Delsarte–Yudin and Cohn–Woo three-point bounds for 14 axes on ℝP³ with the Yukawa repulsion exp(−3r)/r

N = 14 undirected axes in ℝ⁴ act as classical particles. Two at an angle θ have the distance r = sin θ. (As unit quaternions they are orientations of a rigid body, and θ is half the rotation angle.) The energy E sums exp(−3r)/r over all 91 pairs, and E₀ is its minimum.

Bounds are rounded outwards (lower ones down, upper ones up). The percentages that pairs and triples leave or close come from the printed bounds, and shares of the slack are rounded so that they add up.

Write exp(−3r)/r as f(t), with t = cos²θ. The zonal polynomials of ℝP³ are P₁ = (4t − 1)/3, P₂ = (16t² − 12t + 1)/5, P₃ = (64t³ − 80t² + 24t − 1)/7, P₄ = (256t⁴ − 448t³ + 240t² − 40t + 1)/9, … By the addition theorem, each structure factor S_k = 1 + (1/7) Σ_pairs P_k(t) is a sum of squares. For h = Σ c_k P_k,
E = 98 c₀ − 7 h(1) + Σ_pairs (f − h) + 7 Σ_(k≥1) c_k S_k,
so E₀ ≥ 98 c₀ − 7 h(1) if h ≤ f and c₁, c₂, … ≥ 0.

Where should h touch f? The uniform moments are ⟨t^j⟩ = 1/4, 1/8, 5/64, … If S₁ to S_m vanished, a particle's 13 partners would have Σ t^j = 14⟨t^j⟩ − 1 = 5/2, 3/4, 3/32, … up to j = m. Rule m, the Gauss or Radau quadrature for these sums, puts w partners at each root t of a polynomial. As f's derivatives are nonnegative, its Hermite interpolant there is an h ≤ f. Each has c_k ≥ 0, and proves E₀ ≥ 7 Σ w f. The last column is the rule's own 1 + Σ w P_(m+1)(t), which no real configuration can make negative. All entries are calculated from the unrounded t and w.
m | polynomial | t (w) | f(t) | lower bound | S_(m+1)
1 | 26t − 5 | 5/26 (13) | 0.07507 | 6.831 | −0.86
2 | t(10t − 3) | 0 (4.67), 3/10 (8.33) | 0.04979, 0.09714 | 7.2926 | 1.2
At m = 3, 32t² + 6t − 3 has a root outside (0, 1). Rule 2 has S₄ = 2.1, S₅ = −0.33, S₆ = 1.6, S₇ = 1.2, S₈ = 0.74. Imposing S_k ≥ 0 up to k = 14 gives 7.3046.

For an explicit h of degree 2, round the nodes to 0, 0.3, 0.3 (doubled where h is tangent). Calculated unrounded and shown to 6 decimals, f's divided differences are
order 0: 0.049787, 0.097136, 0.097136
order 1: 0.15783, 0.243533
order 2: 0.285675
h = 0.049787 + 0.15783t + 0.285675t(t − 0.3)
= 0.049787 + 0.072127t + 0.285675t²
= 0.103528 + 0.214788 P₁ + 0.089274 P₂.
Here f − h = t(t − 0.3)² f⁽³⁾(ξ)/6 ≥ 0, h(1) = 0.40759 and E₀ ≥ 7.292.

Could real particles follow rule 2? Call its shells A, B. The polynomials ℓ_a = Σ ℓ_ak P_k that are 1 on shell a and 0 on the others are 0.1667 − 2.5 P₁, 0.8333 + 2.5 P₁. Sums of their products would be uniform averages, so a pair in shell c, at t, would carry 14 Σ ℓ_ak ℓ_bk P_k(t)/n_k − ℓ_a(1)δ_bc − ℓ_b(1)δ_ac triangles with the other sides a and b, where n_k = 1, 9 counts harmonics. The table uses the unrounded t and ℓ.
ab on c | Gram determinant (best signs) | count
AA on A | 1 | 1.815
AB on A | 0.7 | 1.852
BB on A | 0.4 | 6.481
AA on B | 0.7 | 1.037
AB on B | 0.4 | 3.63
BB on B | 0.429 | 3.704
The counts aren't all integers.

For three distinct particles x, y, z let u = x·y, v = x·z, p = y·z − uv and q = (1 − u²)(1 − v²). The zonal polynomials of the azimuths about x become Q₀ = 1, Q₁ = p, Q₂ = (3p² − q)/2, Q₃ = (5p³ − 3pq)/2, Q₄ = (35p⁴ − 30p²q + 3q²)/8, Q₅ = (63p⁵ − 70p³q + 15pq²)/8, … Averaged over triples, for i, j of the parity of k, M_k[i, j] = 12⟨u^i v^j Q_k⟩ + ⟨u^(i+j) (1 − u²)^k⟩ is positive semidefinite, by the same addition theorem, and the Gram determinant requires q ≥ p². A semidefinite program adds this up to total degree D, and interval arithmetic verifies its bound.
D | moments | nearest shells t (w) with w > 0.06, uncertified | lower bound | seconds
8 | 14 | 0.01 (5.1), 0.31 (7.9) | no gain | 0.3
12 | 33 | 0 (3.7), 0.09 (1.8), 0.3 (5.8), 0.35 (1.8) | 7.3172 | 0.3
16 | 63 | 0 (2.8), 0.06 (2.8), 0.17 (0.5), 0.32 (7) | 7.3262 | 0.9
20 | 107 | 8×10⁻⁵ (3.3), 0.05 (0.7), 0.11 (2.2), 0.32 (6.5), 0.38 (0.3) | 7.3282 | 8.3
24 | 168 | 0.002 (3.6), 0.1 (2.2), 0.16 (0.6), 0.33 (6.7) | 7.3283 | 33

The best of 1000 numerical descents has, numerically, 4 kinds of site (4 + 4 + 4 + 2), with t from 0 to 0.386. Its verified energy gives 7.3283 ≤ E₀ ≤ 7.3592. Random positions average 14.535, so the correlation energy (the amount that the upper bound saves) is 7.176. Pairs alone leave 0.76% of the correlation energy. Triples close 0% of that at D = 8, 23.1% at D = 12, 39.6% at D = 16, 43.2% at D = 20 and 43.4% at D = 24, leaving 0.43%.

At D = 16 the gain over pairs (uncertified) falls to 92% without q ≥ p², 19% without M₁, 5% without M₂, 26% without M₃, 85% without M₄ and 65% without M₅. It stays above 95% without M₀. These tests don't cover the other constraints. At D = 24, S₁ to S₆ are 0.00021, 0.0060, 1.3, 1.7, 0.23, 1.1 in the relaxed optimum and 0.00081, 0.0092, 1.4, 1.5, 0.56, 0.93 in the trial. On the trial, the certificate's slack comes from penalized triangles (39%), M₅ (27%), M₂ (9%), M₃ (8%), M₄ (7%), M₁ (6%) and smaller terms (4%). No pair's slack can exceed the gap, so interval bounds on it show that a ground state has every r ≥ 0.33.